A ground-state bootstrap for a spin-½ chain with XZX and ZZ terms

Each site n ∈ ℤ has a spin ½, with Pauli matrices Xₙ, Yₙ, Zₙ, and

H = Σₙ [−XₙZₙ₊₁Xₙ₊₂ + ZₙZₙ₊₁].

Without a trial state, bound ⟨ZₙZₙ₊₁⟩ and the energy per site, e, in every translation-invariant ground state.

Bounds are rounded outwards (lower ones down, upper ones up). Widths and percentages come from the printed bounds.

A ground state is stationary and no local operator A can lower its energy, so ⟨[H, A]⟩ = 0 and ⟨A†[H, A]⟩ ≥ 0. Here

[H, Xₙ] = 2i(Zₙ₋₁Yₙ + YₙZₙ₊₁ − Xₙ₋₁YₙXₙ₊₁),
[H, Yₙ] = 2i(−Zₙ₋₁Xₙ − XₙZₙ₊₁ − Xₙ₋₂Zₙ₋₁Zₙ + Xₙ₋₁XₙXₙ₊₁ − ZₙZₙ₊₁Xₙ₊₂),
[H, Zₙ] = 2i(Xₙ₋₂Zₙ₋₁Yₙ + YₙZₙ₊₁Xₙ₊₂).

A semidefinite program over locally translation-invariant density matrices on three spins gives only ⟨ZₙZₙ₊₁⟩ ≤ 1. Each line adds one equation, or the real part of one inequality, rescaled and with its strings translated to the origin. It was picked for its gain and brevity, from up to 12 violated ones tried at that step. Its value at the previous optimum and the program's new bound follow. Any last steps that gained almost nothing are left out.
- A = Y₁ + 3iX₁Z₂: ⟨10Z₁Z₂ + 3Z₁Z₃ − 6X₁Z₂X₃⟩ ≤ −3 (was 13.00), and now ⟨ZₙZₙ₊₁⟩ ≤ 0.295.

Starting afresh from e ≤ 1.415:
- A = X₁X₂: ⟨Z₁Z₂ − X₁Z₂X₃⟩ ≤ 0 (was 1.41), and now e ≤ 0.001.
No short condition was found that clearly improves ⟨ZₙZₙ₊₁⟩ ≥ −1.

The state may be averaged over complex conjugation and over the Pauli strings that commute with H, which settles many equations. With the remaining ones that fit the window (for single strings A within it), and the inequalities of all A on k adjacent spins, the bounds are as follows. Widths are those of e, relative to the estimate |e| ≈ 1.15067 from the trial state below.

spins | k | equations | ⟨ZₙZₙ₊₁⟩ | e | width / |e| | time
3 | 2 | 0 | −1 to 0.295 | −1.415 to −0.333 | 94% | 0.05 s
4 | 2 | 0 | −1 to 0.295 | −1.415 to −0.333 | 94% | 0.06 s
5 | 3 | 2 | −0.928 to −0.065 | −1.225 to −0.710 | 45% | 0.1 s
6 | 4 | 8 | −0.921 to −0.159 | −1.216 to −0.853 | 32% | 1 s
7 | 4 | 64 | −0.875 to −0.211 | −1.208 to −0.884 | 28% | 11 s

A matrix-product state of bond dimension 32 has ⟨ZₙZₙ₊₁⟩ = −0.7099 and proves e ≤ −1.15067. On seven spins:

conditions | ⟨ZₙZₙ₊₁⟩
equations only | −0.882 to 0.882
equations, k = 1 | −0.882 to 0.226
equations, k = 2 | −0.882 to 0.098
equations, k = 3 | −0.878 to −0.179
equations, k = 4 | −0.875 to −0.211
e ≤ −1.15067 only | −0.904 to −0.246
equations, k = 4, e ≤ −1.15067 | −0.818 to −0.332

On seven spins positivity alone gives e ≥ −1.208, and commutators add nothing to these digits. Without a trial state, the best bounds are −0.875 ≤ ⟨ZₙZₙ₊₁⟩ ≤ −0.211 and −1.208 ≤ e ≤ −0.884. They come from the first table's row for seven spins. The programs' certificates are not printed.